Lowest level of a polyomino of 15 squares with repulsive walls

· A · · · ·
B C D E · ·
F G H I J K
L M N O · ·

In the union of these 15 unit squares, a particle has the energy ∫|∇ψ|² + ∮αψ², so that ∂ψ/∂n + αψ = 0 on the boundary. Here α = 0.5 on every wall. Bound the lowest eigenvalue λ, in the continuum. Which shared edges matter most to the lower bound?

Bounds are rounded outwards (lower ones down, upper ones up). Gaps and losses come from the printed bounds.

A constant ψ gives λ ≤ (0.5×20)/15 = 2/3. Along a straight run of squares, the energy per unit probability is at least the lowest level of an interval with the same length and end coefficients.

direction | runs | length | α at the ends | level ≥
along x | A | 1 | 0.5, 0.5 | 0.9219
along x | BCDE, LMNO | 4 | 0.5, 0.5 | 0.1850
along x | FGHIJK | 6 | 0.5, 0.5 | 0.1085
along y | ACGM | 4 | 0.5, 0.5 | 0.1850
along y | BFL, DHN, EIO | 3 | 0.5, 0.5 | 0.2644
along y | J, K | 1 | 0.5, 0.5 | 0.9219

No square's two runs are cheaper than G's, so slicing gives λ ≥ 0.2935.

From above, try a piecewise bilinear ψ with these corner values:

 ·  7  7  ·  ·  ·  ·
10 13 14 13  9  ·  ·
13 18 20 18 12  6  3
13 18 20 18 12  6  3
10 14 15 13  9  ·  ·

Summed over A to O, ∫|∇ψ|² = (256 + 196 + 196 + 196 + 250 + 150 + 24 + 24 + 216 + 216 + 54 + 196 + 136 + 174 + 250)/6 = 1267/3 and ∫ψ² = (3910 + 6658 + 9604 + 9604 + 6208 + 8724 + 13008 + 13008 + 8208 + 3024 + 756 + 6904 + 10168 + 9888 + 6208)/36 = 28970/9. The integral of ψ² is 6763/3 where α = 0.5. So λ ≤ 27891/57940 ≤ 0.4814.

Hersch's method gives each shared edge its own number p, and adds p∫ψ² over that edge to the energy on one side and −p∫ψ² on the other, which changes nothing in total. Each square then separates into intervals with these Robin coefficients at their ends (α at walls), and λ is at least the lowest square's level. The table gives each interval's two coefficients and its ground state, with rounded constants and coordinates measured within the square, and adds up the exact levels, each rounded down.

square | x ends: ground state | y ends: ground state | level ≥
A | (0.5, 0.5): cos(0.960x − 0.48) | (−0.625, 0.5): cosh(0.675(1−y) + 0.95) | 0.9219 − 0.4560 = 0.4659
B | (0.5, −0.167): cos(0.474x − 0.81) | (−0.154, 0.5): cos(0.491y + 0.30) | 0.2242 + 0.2407 = 0.4649
C | (0.167, −0.018): cos(0.373x − 0.42) | (−0.152, 0.625): cos(0.571y + 0.26) | 0.1390 + 0.3255 = 0.4645
D | (0.018, 0.213): cos(0.467x − 0.039) | (−0.149, 0.5): cos(0.497y + 0.29) | 0.2178 + 0.2471 = 0.4649
E | (−0.213, 0.5): cos(0.406x + 0.48) | (−0.106, 0.5): cos(0.548y + 0.19) | 0.1645 + 0.3006 = 0.4651
F | (0.5, −0.194): cos(0.435x − 0.85) | (0.128, 0.154): cos(0.525y − 0.24) | 0.1894 + 0.2753 = 0.4647
G | (0.194, 0.009): cos(0.438x − 0.42) | (0.128, 0.152): cos(0.523y − 0.24) | 0.1916 + 0.2734 = 0.4650
H | (−0.009, 0.215): cos(0.437x + 0.021) | (0.131, 0.149): cos(0.523y − 0.25) | 0.1907 + 0.2735 = 0.4642
I | (−0.215, 0.662): cos(0.514x + 0.40) | (0.098, 0.106): cos(0.448y − 0.22) | 0.2645 + 0.2005 = 0.4650
J | (−0.662, 0.625): cosh(0.675(1−x) + 1.6) | (0.5, 0.5): cos(0.960y − 0.48) | −0.4563 + 0.9219 = 0.4656
K | (−0.625, 0.5): cosh(0.675(1−x) + 0.95) | (0.5, 0.5): cos(0.960y − 0.48) | −0.4560 + 0.9219 = 0.4659
L | (0.5, −0.192): cos(0.438x − 0.85) | (0.5, −0.128): cos(0.523y − 0.76) | 0.1920 + 0.2734 = 0.4654
M | (0.192, 0.01): cos(0.437x − 0.41) | (0.5, −0.128): cos(0.523y − 0.76) | 0.1908 + 0.2734 = 0.4642
N | (−0.01, 0.221): cos(0.441x + 0.023) | (0.5, −0.131): cos(0.519y − 0.77) | 0.1949 + 0.2697 = 0.4646
O | (−0.221, 0.5): cos(0.392x + 0.51) | (0.5, −0.098): cos(0.557y − 0.73) | 0.1540 + 0.3105 = 0.4645

Hence λ ≥ 0.4642, set by H and M. Subdividing tightens this. Each row below uses the optimal p on its grid for the lower bound, and Rayleigh–Ritz with piecewise biquadratic functions for the upper one. Graded parts grow as 1:3:5:… from both ends.

parts per side | numbers p | functions | lower | upper | gap/upper | time
1 | 20 | 81 | 0.46486 | 0.46581 | 0.20% | 10 ms
2 equal | 100 | 281 | 0.46499 | 0.46562 | 0.14% | 20 ms
4 graded | 440 | 1041 | 0.46535 | 0.46552 | 0.037% | 50 ms
8 graded | 1840 | 4001 | 0.465451 | 0.465495 | 0.0095% | 0.2 s
16 graded | 7520 | 15681 | 0.465479 | 0.465491 | 0.0026% | 0.5 s

The undivided squares give 0.4648 with optimal p. Here one edge at a time is held at p = 0, a plain Neumann cut, and the others are re-optimized.

edge | size of its best p | λ ≥ | loss
A–C | 0.63 | 0.4156 | 0.0492
I–J | 0.66 | 0.4198 | 0.0450
J–K | 0.63 | 0.4518 | 0.0130
N–O | 0.22 | 0.4577 | 0.0071
H–I | 0.22 | 0.4581 | 0.0067
D–E | 0.21 | 0.4583 | 0.0065
L–M or F–G | 0.19 | 0.4591 | 0.0057
B–C | 0.17 | 0.4608 | 0.0040
C–G | 0.15 | 0.4611 | 0.0037
D–H | 0.15 | 0.4612 | 0.0036
B–F | 0.15 | 0.4614 | 0.0034
H–N | 0.13 | 0.4620 | 0.0028
G–M | 0.13 | 0.4621 | 0.0027
F–L | 0.13 | 0.4624 | 0.0024

No other edge costs more than the last row.